Lowest level of a dodecomino with repulsive walls

· · A · ·
· B C D E
F G H I J
K L · · ·

In the union of these 12 unit squares, a particle has the energy ∫|∇ψ|² + ∮αψ², so that ∂ψ/∂n + αψ = 0 on the boundary. Here α = 2 on every wall. Bound the lowest eigenvalue λ, in the continuum. Where is the coarse lower bound's slack?

Bounds are rounded outwards (lower ones down, upper ones up). Gaps come from the printed bounds.

A constant ψ gives λ ≤ (2×18)/12 = 3. Along a straight run of squares, the energy per unit probability is at least the lowest level of an interval with the same length and end coefficients.

direction | runs | length | α at the ends | level ≥
along x | A | 1 | 2, 2 | 2.960
along x | BCDE | 4 | 2, 2 | 0.399
along x | FGHIJ | 5 | 2, 2 | 0.276
along x | KL | 2 | 2, 2 | 1.159
along y | ACH, BGL | 3 | 2, 2 | 0.631
along y | DI, EJ, FK | 2 | 2, 2 | 1.159

No square's two runs are cheaper than G's, so slicing gives λ ≥ 0.907.

From above, try a piecewise bilinear ψ with these corner values:

 ·  ·  2  1  ·  ·
 ·  3  9 10  7  3
 2  9 19 20 15  5
 5 12 10  9  7  3
 2  5  2  ·  ·  ·

Summed over A to L, ∫|∇ψ|² = (388 + 784 + 606 + 586 + 480 + 348 + 294 + 604 + 624 + 480 + 316 + 376)/6 = 981 and ∫ψ² = (1282 + 3988 + 7872 + 6376 + 2256 + 1938 + 5736 + 7870 + 6162 + 2256 + 1450 + 2080)/36 = 2737/2. The integral of ψ² is 1777/3 where α = 2. So λ ≤ 12994/8211 ≤ 1.583.

Hersch's method gives each shared edge its own number p, and adds p∫ψ² over that edge to the energy on one side and −p∫ψ² on the other, which changes nothing in total. Each square then separates into intervals with these Robin coefficients at their ends (α at walls), and λ is at least the lowest square's level. The table gives each interval's two coefficients and its ground state, with rounded constants and coordinates measured within the square, and adds up the exact levels, each rounded down.

square | x ends: ground state | y ends: ground state | level ≥
A | (2, 2): cos(1.72x − 0.86) | (−1.3, 2): sinh(1.25(1−y) + 0.73) | 2.960 − 1.568 = 1.392
B | (2, −0.35): sin(0.777x + 0.37) | (−0.24, 2): sin(0.889(1−y) + 0.42) | 0.603 + 0.790 = 1.393
C | (0.35, 0.22): cos(0.735x − 0.44) | (−0.03, 1.3): cos(0.922y + 0.033) | 0.540 + 0.849 = 1.389
D | (−0.22, 0.55): cos(0.434x + 0.47) | (0.03, 2): sin(1.10(1−y) + 0.50) | 0.188 + 1.202 = 1.390
E | (−0.55, 2): sin(0.484(1−x) + 0.24) | (0, 2): cos(1.08y) | 0.234 + 1.159 = 1.393
F | (2, −0.72): sinh(0.335x + 0.17) | (0.26, 2): sin(1.23(1−y) + 0.55) | −0.113 + 1.509 = 1.396
G | (0.72, −0.05): cos(0.718x − 0.79) | (0.76, 0.24): cos(0.934y − 0.68) | 0.514 + 0.872 = 1.386
H | (0.05, 0.15): cos(0.441x − 0.11) | (2, 0.03): sin(1.10y + 0.50) | 0.194 + 1.202 = 1.396
I | (−0.15, 0.55): cos(0.529x + 0.28) | (2, −0.03): sin(1.06y + 0.49) | 0.279 + 1.116 = 1.395
J | (−0.55, 2): sin(0.484(1−x) + 0.24) | (2, 0): cos(1.08(1−y)) | 0.234 + 1.159 = 1.393
K | (2, −0.33): sin(0.799x + 0.38) | (2, −0.26): sin(0.870y + 0.41) | 0.638 + 0.757 = 1.395
L | (0.33, 2): sin(1.26(1−x) + 0.56) | (2, −0.76): sinh(0.446y + 0.23) | 1.595 − 0.199 = 1.396

Hence λ ≥ 1.386, set by G. Subdividing tightens this. Each row below uses the optimal p on its grid for the lower bound, and Rayleigh–Ritz with piecewise biquadratic functions for the upper one. Graded parts grow as 1:3:5:… from both ends.

parts per side | numbers p | functions | lower | upper | gap/upper | time
1 | 15 | 67 | 1.392 | 1.420 | 2.0% | 7 ms
2 equal | 78 | 229 | 1.4073 | 1.4173 | 0.71% | 20 ms
4 graded | 348 | 841 | 1.4135 | 1.4166 | 0.22% | 30 ms
8 graded | 1464 | 3217 | 1.41565 | 1.41647 | 0.058% | 0.1 s
16 graded | 6000 | 12577 | 1.41624 | 1.41645 | 0.015% | 0.6 s

With undivided squares, the best p makes all 12 levels equal, and their Lagrange multipliers act as probabilities. On the best trial state the 12 inequalities have a total slack of 1.41645 − 1.392 ≈ 0.024. The shares, uncertified, are:

square | multiplier | trial probability | slack
C | 17.0% | 16.9% | 7.9%
H | 16.2% | 16.5% | 4.8%
D | 12.2% | 12.7% | 1.2%
G | 13.1% | 12.5% | 44.3%
I | 11.7% | 12.3% | 0.1%
B | 8.4% | 8.4% | 6.8%
E, J (each) | 4.0% | 4.3% | <0.1%
L | 4.1% | 3.8% | 18.0%
F | 3.8% | 3.5% | 11.0%
A | 2.6% | 2.5% | 5.4%
K | 2.9% | 2.3% | 0.5%